An off-centre donor in a parabolic well

The confinement has ω_z = 0.1. In effective atomic units and without spin, H = ½p² + 0.005(z − 4)² − 1/r. Enclose E, the second level with L_z = m = 0, in the 3D continuum.

Bounds, including intermediate ones, are rounded outwards (lower ones down, upper ones up). Gaps and percentages come from the printed numbers.

Expanded, H = H₀ − 1/r with H₀ = ½p² + 0.005z² − 0.04z + 0.08. Its spectrum in the sector starts at E₀ = 0.5·0.1 = 0.05.

Dropping the harmonic terms leaves the Coulomb level n = 2, so E ≥ −1/8. Giving 0.48p² to the attraction puts its level n = 2 at −0.125/0.96. Then H₀ − 0.48p² starts at 0.05·√0.04 ≥ 0.0100. Together, E ≥ −0.1203.

To prove E ≥ ε, show that H − ε has at most one negative eigenvalue. For a share t of the kinetic energy, write H − ε = [t(p² + λ²)/2 − 1/r] + W. The bracket is diagonal in the Sturmians, which are Coulomb functions with the common exponent λ and ⟨1/r⟩ = 1. Its entries are tλn − 1, with n = radial nodes + ℓ + 1, so only the first few are negative. If W ≥ 0, then W ≥ WP(PWP)⁻¹PW for any projector P (Aronszajn), and with P on a few Sturmians that leaves a finite matrix.

Now P takes all Sturmians with n ≤ N. The upper bound is Rayleigh–Ritz's in the same shells, with its own λ, and both are checked in interval arithmetic.
N | functions | λ | t | lower | upper | gap/binding | seconds, given λ
2 | 3 | 0.6 | 0.72 | −0.1032 | −0.084 | 0.13 | 0.01
3 | 6 | 0.7 | 0.54 | −0.0985 | −0.0931 | 0.037 | 0.01
5 | 15 | 0.7 | 0.53 | −0.09665 | −0.09610 | 0.0038 | 0.01
7 | 28 | 0.7 | 0.53 | −0.096441 | −0.096372 | 4.7e-4 | 0.01
10 | 55 | 0.7 | 0.53 | −0.0964000 | −0.0963956 | 3.0e-5 | 0.02
14 | 105 | 1 | 0.27 | −0.096397584 | −0.096397507 | 5.3e-7 | 0.03
The binding energy obeys 0.146397507 ≤ E₀ − E ≤ 0.146397584, and relative gaps use its lower end. The earlier lower bounds fall short of the best upper one by 20% (free atom) and 16% (shared kinetic energy). For a host like GaN (mass 0.22, permittivity 9.5) the energy unit is 66.3 meV, so this level lies about 9.71 meV below E₀.

Keeping only the lowest angular momenta, at N = 10 and the same λ, with t searched afresh:
max ℓ | its weight in ψ at N = 14 (uncertified) | lower | upper
0 | 0.4953 | −0.133 | 0.01
1 | 0.4743 | −0.1044 | −0.0886
2 | 0.0198 | −0.09709 | −0.0944
3 | 0.0085 | −0.09689 | −0.09566
4 | 0.0018 | −0.096448 | −0.09628

The best Ritz function's moments (uncertified) are ⟨1/r⟩ ≈ 0.262, ⟨x² + y²⟩ ≈ 18.4, ⟨z²⟩ ≈ 15.7 and ⟨z⟩ ≈ 3.38.

Other levels, bounded the same way:
sector | level | lower | upper | level − E ≥ | ≤
m = 1 | 1 | −0.06535 | −0.06534 | 0.03104 | 0.03106
m = 2 | 1 | −0.00951 | −0.00950 | 0.08688 | 0.08690
m = 0 | 1 | −0.41838 | −0.41836 | −0.32199 | −0.32196

Varying the offset, which leaves E₀ the same:
offset | binding at least | at most
0.4 | 0.13986 | 0.13987
2.4 | 0.15028 | 0.15029
4 | 0.14639 | 0.14640
5.2 | 0.13597 | 0.13598
So the binding energy isn't monotonic in it.